Local-energy lower bounds in the ³S sector of charges −1, −1, +2 with masses 1, 1, 3

Particles 1, 2 and 3 have charges −1, −1, +2 and masses 1, 1, 3, and move in continuous space. The first two are identical, with spin ½. With ħ = 1,
H = p₁²/2 + p₂²/2 + p₃²/6 − 2/r₁ − 2/r₂ + 1/r₁₂,
where r₁ and r₂ are measured from particle 3 and p₃ = −p₁ − p₂.
The ³S sector has L = 0, even parity and antisymmetry in the positions of 1 and 2. Its continuum starts at E∞ = −1.5, the 1s energy of the pair (1, 3), whose reduced mass is 0.75. Bound the bottom E₁ of its spectrum from below without knowing any higher level, with gaps relative to the binding energy B = E∞ − E₁.

Bounds and the final range are rounded outwards (lower ends down, upper ends up). Gaps come from the printed numbers.

Barta's inequality. Exchange symmetry forces a node on r₁ = r₂. Take φ = N exp(−S) with N = (r₂² − r₁²), which needn't be normalizable. Writing ψ = φf gives ⟨H⟩ = ∫ |φ|² Σᵢ|∇ᵢf|²/(2mᵢ) + ⟨Hφ/φ⟩, so E₁ is at least the infimum of the local energy Hφ/φ = V + Σᵢ(ΔᵢS − |∇ᵢS|² + 2∇ᵢS·∇ᵢN/N)/(2mᵢ), as the kinetic energy annihilates N. The poles of the potential V cancel if S's slope in each distance is exactly that pair's reduced mass times its attraction, divided by 1 plus the order of N's zero where that pair meets, here 0.75 × 2 and −0.5 × 1/2. That gives S₀ = 1.5r₁ + 1.5r₂ − 0.25r₁₂ and, with θᵢ the angle at particle i,
Hφ/φ = −3.0625 + 0.375 cos θ₁ + 0.375 cos θ₂ − 0.75 cos θ₃ + (4 + cos θ₃)/(r₁ + r₂),
whose last term is positive and vanishes far out. The rest is least on a straight line, since a stationary triangle would need all three cosines' coefficients to share a strict sign. With particle 1, 2 or 3 in the middle it is −3.8125, −3.8125 or −1.5625, so E₁ ≥ −3.8125. Dropping the repulsion and p₃² gives −2.5, which is better. From above, 142 Hylleraas terms give E₁ ≤ −1.632733, which sets the scale B ≈ 0.1327.

Cubic corrections. Take S = S₀ + P/(ℓ² + r₁² + r₂²) with ℓ = 5, where the cubic P leaves those slopes unchanged wherever two particles meet. Hφ/φ is concave in P, so the best P solves a convex problem. Its terms were dropped one at a time, always the one least missed on a sample of triangles. The table admits them in the reverse order, and gives the best bound so far:
term added | E₁ ≥ | gap/B
(r₁³ + r₂³) | −2.9 | 9.5
(r₁ + r₂)(r₁r₂ − r₁₂²) | −2.159 | 4.0
r₁₂³ | −2.067 | 3.3
r₁₂² | −1.945 | 2.4
[r₁r₂(r₁ + r₂ − r₁₂) + r₁₂(r₁² + r₂²)/2] | −1.934 | 2.3
(r₁² + r₂²) | −1.934 | 2.3
With all the terms, ℓ = 0.7 gives −2.18, ℓ = 2 gives −2.063 and ℓ = 10 gives −1.969.

Certificates. Clearing denominators turns Hφ/φ − E into a polynomial of degree 12, and its Bernstein coefficients are checked to be nonnegative on boxes of size and shape that cover all triangles, however large. With P's coefficients rounded, which can cost a little,
P = −1.2(r₁³ + r₂³) proves E₁ ≥ −2.9;
P = −0.61(r₁³ + r₂³) − 0.18(r₁ + r₂)(r₁r₂ − r₁₂²) proves E₁ ≥ −2.167;
P = 0.491r₁₂² − 1.01(r₁³ + r₂³) − 0.155r₁₂³ − 0.328(r₁ + r₂)(r₁r₂ − r₁₂²) proves E₁ ≥ −1.95. On a few triangles, the local energy of S₀ compares as follows with that for the last P, whose three parts use the unrounded slopes:
r₁, r₂, r₁₂ | Hφ/φ for S₀ | S's three slopes | V | terms linear in S | quadratic term | Hφ/φ
2, 4, 4 | −2.12 | 1.23, 0.627, 0.0218 | −1.25 | 0.88 | −1.36 | −1.73
2, 10, 8 | −3.40 | 1.43, 0.275, 0.0684 | −1.08 | 1.07 | −1.47 | −1.48
2, 10, 12 | −1.31 | 1.59, 0.279, 0.0546 | −1.12 | 1.01 | −1.70 | −1.81
6, 8, 10 | −2.25 | 0.933, 0.482, 0.191 | −0.483 | 0.056 | −0.952 | −1.379
8, 10, 2 | −3.53 | 0.914, 0.621, −0.124 | 0.050 | −0.027 | −1.056 | −1.033
12, 16, 20 | −2.39 | 0.955, 0.465, 0.223 | −0.24167 | 0.01820 | −1.01167 | −1.23514

What holds the cubic bound down at ℓ = 5. The dual optimum (uncertified) is a distribution over the triangles where Hφ/φ is least, here with r₁ ≤ r₂. Each row merges nearby triangles and shows the heaviest:
weight | r₁, r₂, r₁₂
32% | infinitely large, as ≈ 0 : 1.00 : 1.00 (flat)
31% | 6.9, 23.2, 29.0
23% | 0.58, 2.94, 2.36 (flat)
14% | 2.73, 2.74, 5.10
< 1% | all others

Higher degrees. Take S = S₀ + P/(ℓ² + r₁² + r₂²)ⁿ, with P of degree 2n + 1 and ℓ from a coarse scan:
n | coefficients | ℓ | E₁ ≥ | gap/B | seconds
1 | 6 | 5 | −1.934 | 2.3 | 0.6
2 | 23 | 8 | −1.6502 | 0.13 | 4
3 | 55 | 8 | −1.63592 | 0.024 | 20
4 | 106 | 5 | −1.633299 | 0.0043 | 70
So −1.633299 ≤ E₁ ≤ −1.632733. The binding energy lies between 0.132733 and 0.133299.